Free energy of the three-state Potts antiferromagnet on the bilayer honeycomb lattice

The infinite bilayer honeycomb lattice has sites A, B, C and D in each cell (x,y). The bonds are A–B, A–C, A–C(−1,0), A–C(0,−1), B–D, B–D(−1,0), B–D(0,−1), C–D and their translates, where a bare letter means cell 0. Each site has one of the colours a, b, c, and δᵢⱼ is 1 for equal colours and 0 otherwise. The Boltzmann weight has a factor (1/3)^δᵢⱼ for each bond. Z sums these weights on a box of N sites with free boundaries. Bound p = lim (ln Z)/N, which is −βf per site.

Bounds are rounded outwards (lower ones down, upper ones up). Gaps and percentages come from the printed numbers.

Give the states a, b, c independent probabilities (1/10, 4/5, 1/10) on A and D; (18/37, 1/37, 18/37) on B and C. By Gibbs–Bogoliubov, p is at least any state's entropy plus its mean log weight, here 0.7188 + (44/185) ln(1/3), so p ≥ 0.4575.

Order the sites by y, then x, then letter, and write the weight as a product of one factor W per site, which depends on that site and on a few earlier ones, its shield. Summing over the last site turns its W into a number R(shield), and so on backwards, so each site multiplies Z by between min R and max R. Moving a positive factor from some sites in one W to their translates in another leaves p unchanged, and can make R more even. Each site is numbered 0, and its shield 1, 2, … is the first k of its list, but always includes those before the semicolon, with which it interacts.
A: C(−1,0), C(0,−1); D(−1,0), D(0,−1), C(1,−1), D(1,−1), C(2,−1)
B: A, D(−1,0), D(0,−1); D(1,−1), C(1,−1), D(2,−1), C(−1,0)
C: A; B, C(1,−1), D(1,−1), C(−1,0), C(2,−1), D(−1,0)
D: C, B; D(1,−1), C(1,−1), D(−1,0), D(2,−1), C(−1,0)
Shield states are listed up to permuting the colours.

With nothing moved, only the sites that interact with site 0 matter.
A: W = (1/3)^(δ₀₁ + δ₀₂), so R(aa) = 1/9 + 2 = 19/9, R(ab) = 2×1/3 + 1 = 5/3.
B: W = (1/3)^(δ₀₁ + δ₀₂ + δ₀₃), so R(aaa) = 1/27 + 2 = 55/27, R(aab) = R(aba) = R(abb) = 1/9 + 1/3 + 1 = 13/9, R(abc) = 3×1/3 = 1.
C: W = (1/3)^δ₀₁, and R = 1/3 + 2 = 7/3 always.
D: W = (1/3)^(δ₀₁ + δ₀₂), so R(aa) = 1/9 + 2 = 19/9, R(ab) = 2×1/3 + 1 = 5/3.
Hence 5/3 × 1 × 7/3 × 5/3 ≤ e^(4p) ≤ 19/9 × 55/27 × 7/3 × 19/9, and 0.467 ≤ p ≤ 0.764.

At k = 2, move factors from 1,2 of D to 0,2 of C.
A: W = (1/3)^(δ₀₁ + δ₀₂), so R(aa) = 1/9 + 2 = 19/9, R(ab) = 2×1/3 + 1 = 5/3.
B: W = (1/3)^(δ₀₁ + δ₀₂ + δ₀₃), so R(aaa) = 1/27 + 2 = 55/27, R(aab) = R(aba) = R(abb) = 1/9 + 1/3 + 1 = 13/9, R(abc) = 3×1/3 = 1.
C: W = (1/3)^δ₀₁ · (4/3)^δ₀₂, so R(aa) = 4/9 + 2 = 22/9, R(ab) = 1/3 + 4/3 + 1 = 8/3.
D: W = (1/3)^(δ₀₁ + δ₀₂) · (3/4)^δ₁₂, so R(aa) = 1/12 + 2×3/4 = 19/12, R(ab) = 2×1/3 + 1 = 5/3.
Hence 5/3 × 1 × 22/9 × 19/12 ≤ e^(4p) ≤ 19/9 × 55/27 × 8/3 × 5/3, and 0.466 ≤ p ≤ 0.738.

At k = 3, move factors from 1,2 of A to 0,3 of C; 1,2 of B to 0,3 of A; 1,2 of C to 1,0 of B and 1,2 of D to 0,2 of C.
A: W = (1/3)^(δ₀₁ + δ₀₂) · (5/6)^δ₁₂ · (7/5)^δ₀₃, so R(aaa) = 7/54 + 2×5/6 = 97/54, R(aab) = 5/54 + 7/6 + 5/6 = 113/54, R(aba) = R(abb) = 7/15 + 1/3 + 1 = 9/5, R(abc) = 2×1/3 + 7/5 = 31/15.
B: W = (1/3)^(δ₀₁ + δ₀₂ + δ₀₃) · (5/7)^δ₁₂ · (13/14)^δ₀₁, so R(aaa) = 0.025 + 2×0.714 = 1.453, R(aab) = 0.074 + 0.238 + 0.714 = 1.026, R(aba) = 0.1032 + 0.3333 + 1 ≈ 1.437, R(abb) = 0.310 + 0.111 + 1 = 1.421, R(abc) = 0.30952 + 2×0.33333 ≈ 0.9762.
C: W = (1/3)^δ₀₁ · (6/5)^δ₀₃ · (14/13)^δ₁₂ · (5/4)^δ₀₂, so R(aaa) = 7/13 + 2×14/13 = 35/13, R(aab) = 35/78 + 84/65 + 14/13 = 1099/390, R(aba) = 2/5 + 5/4 + 1 = 53/20, R(abb) = 1/3 + 3/2 + 1 = 17/6, R(abc) = 1/3 + 5/4 + 6/5 = 167/60.
D: W = (1/3)^(δ₀₁ + δ₀₂) · (4/5)^δ₁₂, so R(aaa) = R(aab) = 4/45 + 2×4/5 = 76/45, R(aba) = R(abb) = R(abc) = 2×1/3 + 1 = 5/3.
Hence, rounding outwards, 97/54 × 0.9761 × 53/20 × 5/3 ≤ e^(4p) ≤ 113/54 × 1.454 × 17/6 × 76/45, and 0.511 ≤ p ≤ 0.670.

Next, arbitrary moved factors are optimized for each side separately, the lower one by a local search. The upper bound is then the Markov entropy decomposition, which replaces the entropy per site by that of a site given its shield. Gaps are relative to Δ = p − 0.3662, the gain over uniformly random states, which is 0.241 at the midpoint of the best bounds.
k | shield states | p ≥ | p ≤ | gap/Δ | time
1 | 10 | 0.510 | 0.764 | 105% | 0.2 s
2 | 11 | 0.528 | 0.731 | 84% | 0.2 s
3 | 20 | 0.549 | 0.661 | 46% | 0.3 s
4 | 56 | 0.585 | 0.628 | 18% | 0.4 s
5 | 164 | 0.595 | 0.623 | 12% | 0.7 s
6 | 488 | 0.599 | 0.616 | 7.1% | 2 s
7 | 1,460 | 0.601 | 0.613 | 5.0% | 21 s

The Bethe approximation, 0.5960, lies 2.1% of Δ below the best lower bound. At k = 6, the upper bound is 0.764 with nothing moved, no better with one-site factors, 0.628 with pairs, 0.617 with triples and 0.616 with four-site factors, as with all factors.

The local distribution that attains the k = 7 upper bound has, uncertified, ⟨δᵢⱼ⟩ = 0.118, against 0.119 in the product state. With the weight (1/3)^(δᵢⱼ) changed to w^(δᵢⱼ), the bounds on p are these.
w | product state ≥ | k = 6 ≥ | k = 6 ≤
1/8 | 0.361 | 0.423 | 0.498
1/5 | 0.385 | 0.486 | 0.534
1/4 | 0.407 | 0.528 | 0.563
1/3 | 0.457 | 0.599 | 0.616
2/5 | 0.513 | 0.6549 | 0.6633
1/2 | 0.636 | 0.7352 | 0.7380
2/3 | 0.828 | 0.86330 | 0.86356